Moment hierarchy for the spin-1/2 Heisenberg model on the quartz net

Spins 1/2 sit on the infinite quartz net (a chiral four-coordinated net). Its 3D cell has three sites (A1 to A3), and A2(−1,−1,0) is A2 shifted by (−1,−1,0) cells. Each cell's six bonds are equivalent, with J = 1: A1–A2, A1–A2(−1,−1,0), A1–A3(0,0,1), A1–A3(0,−1,1), A2–A3, A2–A3(1,0,0).
H = Σ J Sᵢ·Sⱼ counts each bond once, with ħ = 1. Bound the ground-state energy per site, e.

Bounds and proved ranges are rounded outwards (lower ends down, upper ends up), and a tiny safety margin can shift even round values. Gaps and percentages come from the printed numbers.

Let c be the mean of ⟨S·S⟩ over the bonds. Then e = 2c. Squares give a first bound. Their four-spin terms cancel by S×S = iS, and an unbonded pair is given its extreme S·S.
Let S be A1's spin, and L the sum over A2, A2(−1,−1,0), A3(0,0,1), A3(0,−1,1). For U = −3S − 0.5 L + iS×L and V = 1.5 + S·L,
  0 ≤ U†·U + V² = 9 + 10S·L + L².
On average S·L = 4c and L² ≤ 6, so 40c ≥ −15.
Multiplying by 0.05 gives e ≥ −0.7500.

Any state bounds e from above. These repeat a unit along the given cell vectors, perhaps with commuting or disjoint gates on top, so that interval arithmetic can evaluate them on the infinite lattice.
optimized unit | repeated by | e ≤
six unentangled spins | (1,0,0) (0,1,0) (0,0,2) | −0.5 + 10⁻⁶
six spins with 12 commuting gates exp(−iθSᶻSᶻ), one a bond, in local axes | (1,0,0) (0,1,0) (0,0,2) | −0.6394
one 16-site and one 2-site cluster | (2,1,0) (1,2,0) (0,0,2) | −0.5881
one 12-site cluster joined by three 4-site gates | (1,2,0) (1,1,−2) (1,0,0) | −0.6389

The matrix ⟨P†Q⟩ over any list of operators is positive semidefinite in every state. A ground state averaged over symmetries keeps its energy, so entries can be equated under translations and 12 point operations, and many vanish or coincide by spin symmetries and time reversal. Optimizing over the remaining entries, or moments, is a semidefinite program, whose dual certificate is verified in interval arithmetic. The list is centred on A1, with 1 included, and reach is the sum of an operator's sites' distances from the centre, in bonds. For example, with A1, A2, A3(0,0,1) as sites 0 to 2, the matrix's real part, summed over components, includes
P \ Q | S₀ | S₁ | S₂ | iS₀×S₁ | iS₀×S₂
S₀ | 3/4 | c | c | −c | −c
S₁ | c | 3/4 | ⟨S₁·S₂⟩ | c | 0
S₂ | c | ⟨S₁·S₂⟩ | 3/4 | 0 | c
iS₀×S₁ | −c | c | 0 | 3/8 − (1/2)c | (1/2)⟨S₁·S₂⟩
iS₀×S₂ | −c | 0 | c | (1/2)⟨S₁·S₂⟩ | 3/8 − (1/2)c

rung | operators added (how many) | moments | e ≥ | relative gap to −0.6394 | seconds
1 | Sᵢ to reach 1 (5) | 4 | −1.5001 | 135% | <0.1
2 | Sᵢ to reach 4 (99) | 113 | −1.5001 | 135% | 0.1
3 | Sᵢ·Sⱼ on bonds to reach 5 (52) | 217 | −1.0001 | 56% | 0.2
4 | Sᵢ×Sⱼ on bonds to reach 5 (52) | 425 | −0.6969 | 9.0% | 0.5
5 | rank-2 SᵢSⱼ on bonds to reach 5 (52) | 425 | −0.6969 | 9.0% | 0.6
6 | products of spins two steps apart to reach 2 (54) | 850 | −0.6857 | 7.2% | 1
7 | three-spin products to reach 3 (72) | 1385 | −0.6806 | 6.4% | 3
8 | Sᵢ to reach 5 (179); Sᵢ·Sⱼ on bonds to reach 9 (260); Sᵢ×Sⱼ on bonds to reach 7 (136); rank-2 SᵢSⱼ on bonds to reach 7 (136); three-spin products to reach 5 (120) | 4339 | −0.6766 | 5.8% | 42
Rank 2 is the symmetric traceless part of the tensor product, and pairs two steps apart get all three products. Three-spin products live on connected triples, as Sᵢ(Sⱼ·Sₖ) and Sᵢ·(Sⱼ×Sₖ). The levels of a four-arm star require 4c ≥ −1.5, but rungs 1, 2 and 3 have −3.000, −3.000 and −2.000. Rung 4 has −1.394.

Starting from rung 7's −0.6806, each group of operators is either dropped or extended by one shell, and the extensions' gains were used to choose rung 8:
operators | e ≥ if dropped | next reach (how many) | moments | e ≥ if extended
Sᵢ | −0.6950 | 5 (179) | 1959 | −0.6794
Sᵢ·Sⱼ on bonds | −0.6806 | 7 (136) | 1713 | −0.6806
Sᵢ×Sⱼ on bonds | −0.6950 | 7 (136) | 2041 | −0.6771
rank-2 SᵢSⱼ on bonds | −0.6806 | 7 (136) | 2369 | −0.6806
products of spins two steps apart | −0.6837 | 4 (216) | 2787 | −0.6792
three-spin products | −0.6857 | 5 (120) | 2222 | −0.6785
Of the extensions that were run, that of Sᵢ×Sⱼ on bonds gains most, 0.0035 or 8.5% of that rung's gap. Adding Sᵢ·Sⱼ on bonds gained 0.5 at first, but none of that is lost by dropping them now.

Rung 8 raises the −0.7500 worked out above to −0.6766, with a separate certificate that isn't printed. So −0.6766 ≤ e ≤ −0.6394, which is 0.1394 to 0.1766 below the unentangled state's −0.5. Quantum Monte Carlo on 1152 sites at temperature 1/40 gives an uncertified −0.6549 ± 0.0001, 58% of the way from the lower bound to the upper. Minimizing and maximizing a mean under rung 7 and e ≤ −0.6394 bounds it too.
symmetry-averaged mean | rung 8, uncertified | proved range
S·S on A1–A3 (2 steps) | 0.191 | 0.080 to 0.242
S·S on A1–A1(0,1,0) (2 steps) | 0.190 | 0.079 to 0.242
S·S on A1–A2(−1,0,0) (3 steps) | −0.184 | −0.296 to −0.014
S·S on A1–A1(0,0,1) (3 steps) | −0.184 | −0.339 to 0.058
S·S on A1–A1(1,0,0) (4 steps) | 0.180 | ≥ −0.043

At other values of the spin S, rung 7 and a state with commuting gates, its repeating unit and angles chosen afresh for each row, give these bounds, beside the rung's uncertified means, all divided by S²:
S | e/S² ≥ | e/S² ≤ | relative gap | c | S·S on A1–A3
1 | −2.3348 | −2.2649 | 3.1% | −1.17 | 0.88
3/2 | −2.2164 | −2.1734 | 2.0% | −1.11 | 0.92
2 | −2.1598 | −2.1288 | 1.5% | −1.08 | 0.94
5/2 | −2.1266 | −2.1024 | 1.2% | −1.06 | 0.95
3 | −2.1048 | −2.0850 | 0.95% | −1.05 | 0.96